12 repelling beads joined by 12 springs

Classical beads a to l move in a plane. Each of the springs ab, bc, cd, cj, de, dg, ef, gh, gj, hi, jk, kl has the energy r²/2, and each of the 66 pairs of beads adds −ln r, r being their distance. Springs can cross. Enclose the lowest energy E₀.

Bounds are rounded outwards (lower ones down, upper ones up), the best c down, and energies in other dimensions up. Gaps come from the printed bounds.

For any w > 0, −ln r ≥ m(w) − wr²/2 with m = (1 + ln w)/2, and equality at w = 1/r². Giving each pair a weight w leaves Σ m(w) plus a quadratic form in the positions, with the matrix Ω = L − L(w), where L is the springs' graph Laplacian and L(w) that of the weights. So Ω ⪰ 0 proves E₀ ≥ Σ m(w).

Equal weights. The degrees are 1, 2, 3, 3, 2, 1, 3, 2, 1, 3, 2, 1, and det(λ − L) = λ(λ − 1)(λ − 2)²(λ − 3)(λ² − 4λ + 1)²(λ³ − 8λ² + 15λ − 4). Its lowest nonzero root, 0.2679, must cover the eigenvalue 12w of L(w), so w = 0.02232 (rounded down) and E₀ ≥ −92.48.

Paths. There are 12, 14, 16, 14, 8, 2 pairs at graph distances D = 1, 2, 3, 4, 5, 6. Try w = c/D². By Cauchy–Schwarz a pair's r² is at most D times the sum of r² along a shortest path, so it loads each spring there by c/D, shared equally among such paths. The loads, divided by c, are
bc de gh jk: 1 + 3/2 + 5/3 + 6/4 + 4/5 + 1/6 = 6.6333
cd cj dg gj: 1 + 3/2 + 5/3 + 5/4 + 3/5 + 1/6 = 6.1833
ab ef hi kl: 1 + 1/2 + 2/3 + 3/4 + 3/5 + 1/6 = 3.6833
Loads up to 1 keep Ω ⪰ 0, so c ≈ 0.1508. The unrounded c gives m ≈ −0.4461, −1.1392, −1.5447, −1.8323, −2.0555, −2.2378 and E₀ ≥ −92.59. Testing Ω directly allows c = 0.2156, for −80.79.

Free weights. E is convex in the Gram matrix of the beads, so its minimum in 11 dimensions is easy to find, and its unrounded distances give the best w, here rounded down.
pairs | D | r | w | m
ab ef hi kl | 1 | 1.763 | 0.321 | −0.06816
bc de gh jk | 1 | 2.701 | 0.137 | −0.49389
cd cj dg gj | 1 | 2.468 | 0.164 | −0.40394
ac df gi jl | 2 | 4.465 | 0.0501 | −0.99687
bd bj ce ck dh eg gk hj | 2 | 4.777 | 0.0438 | −1.06406
cg dj | 2 | 3.491 | 0.082 | −0.75052
ad aj cf cl di fg gl ij | 3 | 6.451 | 0.024 | −1.36485
be bk eh hk | 3 | 6.289 | 0.0252 | −1.34046
bg ch dk ej | 3 | 6.192 | 0.026 | −1.32483
ae ak bf bl ei fh hl ik | 4 | 7.638 | 0.0171 | −1.53434
ag ci dl fj | 4 | 7.956 | 0.0157 | −1.57705
bh ek | 4 | 8.894 | 0.0126 | −1.68703
af al fi il | 5 | 8.783 | 0.0129 | −1.67526
ah bi el fk | 5 | 10.657 | 0.0088 | −1.86650
ai fl | 6 | 12.420 | 0.00648 | −2.01952
Ω has the diagonal 0.49, 1.322, 2.226, 2.226, 1.322, 0.49, 2.226, 1.322, 0.49, 2.226, 1.322, 0.49, and exact elimination finds only the positive pivots 0.490, 0.381, 0.569, 1.40, 0.927, 0.03, 0.726, 0.760, 0.002, 0.196, 0.02. So E₀ ≥ −79.608. Weights of 14 digits (0.01 s) give −79.541929, and with the best of 150 descents in 2D,
−79.541929 ≤ E₀ ≤ −79.541928.

Relative to the spring energy, which the virial theorem fixes at 33, the gap is 39% with equal weights, 40% with paths, 3.8% with the best c and under 0.0001% with free weights. The relaxed optimum spans 2 dimensions (numerically), with Σx² = 123, 123 along its principal axes. In 1D the best found is −60.483.